The dipole moment μ_z of quartet VH⁺ from density matrices under an energy cap

VH⁺ has a bond of 1.64 Å, with z pointing from V to H. Ĥ is the Coulomb Hamiltonian of 5 electrons (18 more are frozen) in 7 orbitals: 6σ² 1δ¹ 3π² of Hartree–Fock (ROHF) in def2-TZVP, and the 3 virtual combinations closest to the MINAO space. Its rounded integrals define a finite-basis problem, not the continuum one. Energies are in mEh, with totals counted from E(ROHF) = −943.201 Eh. The spin-averaged Fock levels are 6σ −603 (69% on H), 1δ −355/−42, 3π −345 (100% on V), 7σ −176 (93% on V) and 8σ 26 (77% on V). Percentages are uncertified weights of orbitals on atoms and, below, of vectors in excitations i → a of the ROHF determinant (only the largest are listed).

ψ is the lowest of 60 ⁴A₂ states (in C₂v), and A is the dipole moment μ_z, Σqz over all charges q, about the centre of nuclear charge (in D). Operators are projected on these states. Enclose ⟨A⟩ in ψ by semidefinite programs over the 215 elements of the spin-averaged one- and two-electron density matrices, given the electron number N, the spin S and an upper bound U on the energy. Only the mean of S² is imposed, which is weaker than working in the state of largest S_z. Bounds are rounded outwards. Widths are taken from the printed bounds; other table entries, intermediate steps and diagnostics use unrounded values.

The one-electron matrix of A has the rounded eigenvalues −7.14, 0.31, 0.33, 0.35, 0.41 (×2), 1.79, and the frozen electrons add 6.10. Filling the unrounded ones from either end with 4 up spins and 1 down spin gives A₋ = −7.2 ≤ A ≤ A₊ = 10.9. Shell by shell, ROHF gives 6.101 (frozen electrons) − 2×5.803 (6σ) + 0.348 (1δ) + 2×0.407 (3π) ≈ −4.34. Every state has ⟨O†O⟩ ≥ 0 for O ~ aa (D), a†a† (Q) and a†a (G), and ⟨O†O + OO†⟩ ≥ 0 for aaa (T1) and a†aa (T2). For O ~ a†a that keep its spin and spatial symmetry, the eigenstate ψ also obeys 6 Brillouin equations ⟨[Ĥ, O]⟩ = 0 (B) and, being the lowest, stability, ⟨[O†, [Ĥ, O]]⟩ ≥ 0 (St). So ⟨A⟩ lies between the extremes of A over all density matrices that pass these tests and have ⟨Ĥ⟩ ≤ U; no gap is needed. With U = −11.04, from full CI, verified dual solutions give these intervals, whose widths are in units of 0.528, the distance from ROHF's −4.343 to the uncertified true −3.815:
conditions | largest block | seconds | energy ≥ | ⟨A⟩ | width
D and occupations ≤ 2 | 13 | 0.12 | −722 | [−7.3, 6.6] | 26
DQ | 13 | 0.12 | −185 | [−6.4, 4.3] | 20
DQG | 19 | 0.24 | −26 | [−5.2, −1.4] | 7.2
DQG + B | 19 | 0.25 | −26 | [−4.3, −2.0] | 4.4
DQG + T1 + T2 | 106 | 2.7 | −13.9 | [−4.5, −2.8] | 3.2
DQG + T1 + T2 + B | 106 | 2.5 | −13.9 | [−4.05, −3.14] | 1.7

B removes 39% of the DQG width. It cannot raise the energy bound, since the relaxed set is closed under orbital rotations. T1 and T2 take the distance from that bound to U from 14.96 to 2.86, for which a square-root law predicts a width of 3.8×√(2.86/14.96) ≈ 1.7; it is 1.7. Keeping occupations between 0 and 2, DQG + B gives [−4.7, 0.5] without D, [−4.4, −1.9] without Q and [−4.7, 3.7] without G.

On states of this N and S, with the squares O†O sorted by O's spin, the DQG certificates read, with rounded multipliers, A + 5.2 ⪰ 0.0551(U − Ĥ) + squares, whose mean in ψ includes 70% from singlet G, 19% from singlet D and 6.1% from singlet Q; and −1.4 − A ⪰ 0.0706(U − Ĥ) + squares, whose mean in ψ includes 76% from singlet G, 14% from singlet D and 8.3% from triplet G. DQG's extreme one-electron density matrices (uncertified) differ most in:
element | of A | at the minimum | in ψ | at the maximum
6σ–8σ | 2.82 | −0.101 | 0.058 | 0.269
6σ | −5.8 | 1.971 | 1.966 | 1.773
7σ | 0.82 | 0.116 | 0.007 | 0.264
6σ–7σ | 1.39 | −0.104 | −0.002 | 0.023
The minimum has |⟨[Ĥ, O]⟩| = 170 for the rotation of 6σ into 8σ, and a violated doublet T2 condition, led by a†(3π) a(1δ) a(1δ). The maximum has |⟨[Ĥ, O]⟩| = 170 for the rotation of 6σ into 8σ, and a violated doublet T2 condition, led by a†(3π) a(1δ) a(1δ).

Looser caps give these intervals, beside the extremes over genuine states under the same cap:
cap U | all ⁴A₂ states (uncertified) | DQG | DQG + B | DQG + B + St
none | – | [−7.2, 10.9] | [−4.7, 10.3] | [−4.5, 7.5]
0 (ROHF) | [−5.2, −2.2] | [−5.7, −0.7] | [−4.5, −1.4] | [−4.5, −1.4]
−11.0 (CISD) | [−3.91, −3.72] | [−5.2, −1.4] | [−4.3, −2.0] | [−4.3, −2.0]
−11.04 (full CI) | [−3.837, −3.794] | [−5.2, −1.4] | [−4.3, −2.0] | [−4.3, −2.0]

With no cap, B and St leave 66% of DQG's interval, and B alone 83%. The ROHF value, −4.343, is first excluded by DQG + B, and DQG + T1 + T2 + B proves that correlation in this space raises ⟨A⟩ by 0.29 to 1.21 D. ⟨A⟩ is negative, as DQG is the first to prove.